The order of the low levels of Li₃⁷⁺ (isosceles triangle with apex angle 120°, R = 1.5 bohr)

Two electrons move in the continuum around fixed nuclei: Li(1) and Li(3) are each a distance R from Li(2), at an angle of 120°, where R = 1.5. In atomic units Ĥ = h₁ + h₂ + 1/r₁₂, with h = −∇²/2 − 3/r_Li(1) − 3/r_Li(2) − 3/r_Li(3). Energies omit the nuclear repulsion, 2·9/1.5 + 9/2.598 ≈ 15.464. The point group is C2v, with Li(1) at (0, 1.30, −0.25), Li(2) at (0, 0, 0.50) and Li(3) at (0, −1.30, −0.25). Levels are numbered 1¹A₁, 2¹A₁, … in each sector. How much of their order can be proved?

Bounds are rounded outwards (lower ones down, upper ones up). Gaps come from the printed numbers.

The states of h below −2.68 are counted by the eigenvalues above 1 of its Birman–Schwinger kernel. Expanding that in 1518 Sturmians, with a bound on the rest, shows that eigenvalue number 16 is at most 0.971, so there are only 15: 7×a₁ + 4×b₂ + 3×b₁ + a₂. Gaussian orbitals |i⟩ approximate those, and 4×a₁ + 2×b₁ + 3×b₂ + a₂ more allow for correlation. Bounds on their residuals prove h ≥ Σ eᵢ|i⟩⟨i| − 2.68(1 − P), where P projects on all 25. These are the main ones used below, with their radius about the centre of charge, their mean inverse distance from each kind of centre (which shows where they sit) and their e:

orbital | √⟨r²⟩ | ⟨1/r_Li(1)⟩ | ⟨1/r_Li(2)⟩ | e
1a₁ | 0.821 | 0.81 | 2.62 | −8.653
1b₂ | 1.37 | 1.69 | 0.71 | −7.709
2a₁ | 1.32 | 1.58 | 1.16 | −7.484
3a₁ | 1.24 | 0.75 | 0.94 | −4.668
1b₁ | 1.3 | 0.64 | 0.94 | −4.617
2b₂ | 1.4 | 0.80 | 1.01 | −4.266
4a₁ | 1.7 | 0.59 | 0.97 | −3.857

Without repulsion a configuration has its bare energy, the sum of its e. A state with an electron outside P is only known to lie above −8.653 − 2.68 = −11.333, a ceiling on every bound from these orbitals. Bazley's projection restores part of the repulsion: by Cauchy–Schwarz, 1/r₁₂ is at least the operator that is (Q r₁₂ Q)⁻¹ on a set Q of configurations and 0 elsewhere, so that replacement lowers every level. Here Q holds all 625 products, and the true Ĥ in the same space gives upper bounds (11 s). Each gap is relative to the level's distance below the one-electron ion at −8.647.

level | leading configuration (uncertified) | its bare energy | lower | upper | gap
1¹A₁ | (1a₁)² 78% | −8.653 − 8.653 = −17.306 | −16.130 | −16.058 | 0.97%
1³B₂ | 1a₁ 1b₂ 98% | −8.653 − 7.709 = −16.362 | −15.735 | −15.714 | 0.30%
1¹B₂ | 1a₁ 1b₂ 95% | −8.653 − 7.709 = −16.362 | −15.573 | −15.542 | 0.45%
1³A₁ | 1a₁ 2a₁ over 99% | −8.653 − 7.484 = −16.137 | −15.460 | −15.435 | 0.37%
2¹A₁ | 1a₁ 2a₁ 44% | −8.653 − 7.484 = −16.137 | −15.109 | −15.002 | 1.7%
2³B₂ | 1b₂ 2a₁ 98% | −7.709 − 7.484 = −15.193 | −14.727 | −14.704 | 0.38%
3¹A₁ | 1a₁ 2a₁ 32% | −8.653 − 7.484 = −16.137 | −14.635 | −14.538 | 1.6%
2¹B₂ | 1b₂ 2a₁ 92% | −7.709 − 7.484 = −15.193 | −13.725 | −13.519 | 4.2%
4¹A₁ | (2a₁)² 58% | −7.484 − 7.484 = −14.968 | −13.686 | −13.489 | 4.1%
2³A₁ | 1a₁ 3a₁ 98% | −8.653 − 4.668 = −13.321 | −12.587 | −12.552 | 0.90%
1³B₁ | 1a₁ 1b₁ 98% | −8.653 − 4.617 = −13.270 | −12.534 | −12.506 | 0.73%
5¹A₁ | 1a₁ 3a₁ 94% | −8.653 − 4.668 = −13.321 | −12.496 | −12.425 | 1.9%
1¹B₁ | 1a₁ 1b₁ 95% | −8.653 − 4.617 = −13.270 | −12.445 | −12.394 | 1.4%
3³B₂ | 1a₁ 2b₂ 97% | −8.653 − 4.266 = −12.919 | −12.176 | −12.118 | 1.7%
3¹B₂ | 1a₁ 2b₂ 89% | −8.653 − 4.266 = −12.919 | −12.082 | −11.961 | 3.7%
3³A₁ | 1a₁ 4a₁ 95% | −8.653 − 3.857 = −12.510 | −11.880 | −11.848 | 1.0%

The same calculation puts every other level at −11.830 or above, so exactly 9·1 + 7·3 = 30 states lie lower, counting each level's spin and spatial degeneracy. The proved order is 1¹A₁ < 1³B₂ < 1¹B₂ < 1³A₁ < 2¹A₁ < 2³B₂ < 3¹A₁ < {2¹B₂, 4¹A₁} < 2³A₁ < 1³B₁ < {5¹A₁, 1¹B₁} < 3³B₂ < 3¹B₂ < 3³A₁, with overlapping enclosures in braces. Repulsion puts 1³B₁ below 5¹A₁, although 1a₁ 1b₁ starts 0.051 above 1a₁ 3a₁.

Separate Temple–Lehmann bounds with correlated Gaussians narrow 1¹A₁ to [−16.064260, −16.064072], 1³B₂ to [−15.715293, −15.715236], 1¹B₂ to [−15.5440562, −15.5439979] and 2³B₂ to [−14.705429, −14.705347].

Where one configuration makes up at least half of both a triplet and a singlet of the same symmetry, the best of these enclosures test Hund's rule. The means are those of the pure configuration in each spin:

configuration | levels | ⟨r₁₂⟩ | ⟨1/r₁₂⟩ | singlet − triplet | lower level
1a₁ 1b₂ | 1³B₂, 1¹B₂ | 1.71, 1.39 | 0.651, 0.909 | [0.1711798, 0.1712951] | triplet
1b₂ 2a₁ | 2³B₂, 2¹B₂ | 2.39, 0.883 | 0.461, 1.71 | [0.980347, 1.186429] | triplet
1a₁ 3a₁ | 2³A₁, 5¹A₁ | 1.48, 1.36 | 0.792, 0.962 | [0.056, 0.162] | triplet
1a₁ 1b₁ | 1³B₁, 1¹B₁ | 1.48, 1.35 | 0.794, 0.955 | [0.061, 0.140] | triplet
1a₁ 2b₂ | 3³B₂, 3¹B₂ | 1.45, 1.36 | 0.828, 1.03 | [0.036, 0.215] | triplet